A four-state model of the valence population of S in BS⁻, bounded by hand

BS⁻ has a bond of 1.69 Å, with z pointing from B to S. Take the Coulomb Hamiltonian Ĥ of 10 electrons (12 more are frozen) in 8 orbitals: 5σ² 6σ² 2π⁴ 7σ² of Hartree–Fock (RHF) in aug-cc-pVDZ, and the 3 virtual combinations closest to the STO-3G space. A is the valence population of S, the number of electrons in its atomic orbitals. Atomic orbitals are the valence STO-3G functions, projected on the active orbitals and Löwdin-orthogonalized.

Keep only the RHF determinant Φ and the normalized parts 2π² → 3π² of ĤΦ, 2π → 3π of AΦ and 7σ² → 3π² of ĤΦ. In that order, rounding defines a finite model. With rows separated by semicolons, the energy above Φ's, in 0.01 Eh, is
H = [0, 12, 0, 6; 12, 109, −23, 1; 0, −23, 49, 1; 6, 1, 1, 55],
and A = 6.493 + 0.01B, with
B = [0, 0, 74, 0; 0, −134, 90, 0; 74, 90, −67, 0; 0, 0, 0, 4].
Enclose ⟨B⟩ in the lowest eigenvector ψ of H, whose eigenvalue is E₀. Bounds are rounded outwards.

The bounds on s² and 2sΔ, and the second proof's energy U, are rounded up before they are used. Widths and the percentage come from the printed numbers.

Without its first row and column, H has Gershgorin discs that start at 109 − 23 − 1 = 85, 49 − 23 − 1 = 25 and 55 − 1 − 1 = 53. By interlacing, its second eigenvalue is at least β = 25. The discs of B give −231 ≤ B ≤ 97. A trial vector with mean energy U and variance σ² is within an angle of ψ whose sine s obeys s² ≤ σ²/(σ² + (β − U)²). If B has mean b and variance Δ² in it, splitting ψ along and across it gives b − 2sΔ − s²(b + 231) ≤ ⟨B⟩ ≤ b + 2sΔ + s²(97 − b).

Φ itself has U = b = 0, σ² = 12² + 6² = 180 and Δ² = 74² = 5476. So s² ≤ 180/(180 + 25²) ≈ 0.224, 2sΔ ≤ 70.1, and ⟨B⟩ lies in [−122, 92].

First-order perturbation theory gives (1, −12/109, 0/49, −6/55), and 20 times that rounds to v = (20, −2, 0, −2). Then v·v = 408, Hv = (−36, 20, 44, 8) and Bv = (0, 268, 1300, −8), so U = −776/408 ≈ −1.90196, σ² = 3696/408 − U² ≈ 5.4414, b = −520/408 ≈ −1.275 and Δ² = 1761888/408 − b² ≈ 4317. So s² ≤ 5.4414/(5.4414 + 26.902²) ≈ 0.00747, 2sΔ ≤ 11.4, and ⟨B⟩ lies in [−15, 11].

Correcting each entry but the first by its residual over H_ii − U gives (20, −2 − 16.2/110.9, −44/50.9, −2 − 4.2/56.9), and 5 times that rounds to v = (100, −11, −4, −10). Then v·v = 10237, Hv = (−192, 83, 47, 35) and Bv = (−296, 1114, 6678, −40), so U = −20651/10237 ≈ −2.017290, σ² = 47187/10237 − U² ≈ 0.54000, b = −68166/10237 ≈ −6.659 and Δ² = 45925896/10237 − b² ≈ 4442. So s² ≤ 0.54000/(0.54000 + 27.017²) ≈ 0.000740, 2sΔ ≤ 3.63, and ⟨B⟩ lies in [−10.5, −2.9].

A second proof needs no gap. If H + λB − L is positive, its mean in ψ gives λ⟨B⟩ ≥ L − E₀ ≥ L − U, with U = −2.0172 from the last v. Each L is just under the lowest eigenvalue of H + λB, found numerically, at the best of 12 round λ of each sign. For λ = 0.01 and L = −2.1189 that matrix is [2.1189, 12, 0.74, 6; 12, 109.7789, −22.1, 1; 0.74, −22.1, 50.4489, 1; 6, 1, 1, 57.1589]. Eliminating from the last row up, exactly but shown rounded, leaves [1.48908, 11.89503, 0.63503; 11.89503, 109.7614, −22.1175; 0.63503, −22.1175, 50.4314], then [1.48108, 12.17353; 12.17353, 100.06143], and finally 1.48108 − 12.17353²/100.06143 ≈ 4×10⁻⁵. All pivots are positive, so ⟨B⟩ ≥ (−2.1189 + 2.0172)/0.01 = −10.17.

For λ = −0.01 and L = −1.954 that matrix is [1.954, 12, −0.74, 6; 12, 112.294, −23.9, 1; −0.74, −23.9, 51.624, 1; 6, 1, 1, 56.914]. Eliminating from the last row up, exactly but shown rounded, leaves [1.32147, 11.89458, −0.84542; 11.89458, 112.27643, −23.91757; −0.84542, −23.91757, 51.60643], then [1.30762, 11.50276; 11.50276, 101.19157], and finally 1.30762 − 11.50276²/101.19157 ≈ 6×10⁻⁵. All pivots are positive, so ⟨B⟩ ≤ (−1.954 + 2.0172)/(−0.01) = −6.32.

The second proof's interval is 2.0 times narrower than the first proof's best. Together they put ⟨B⟩ in [−10.17, −6.32], and this model's ⟨A⟩ in [6.3913, 6.4298]. Diagonalization (uncertified) gives E₀ = −2.0264, a second eigenvalue of 41.3 against β = 25, and ⟨B⟩ = −8.244, of whose size the width is 47%. With all ¹A₁ states of these orbitals, ⟨A⟩ would be 6.405; the bounds cover neither the truncation nor the rounding.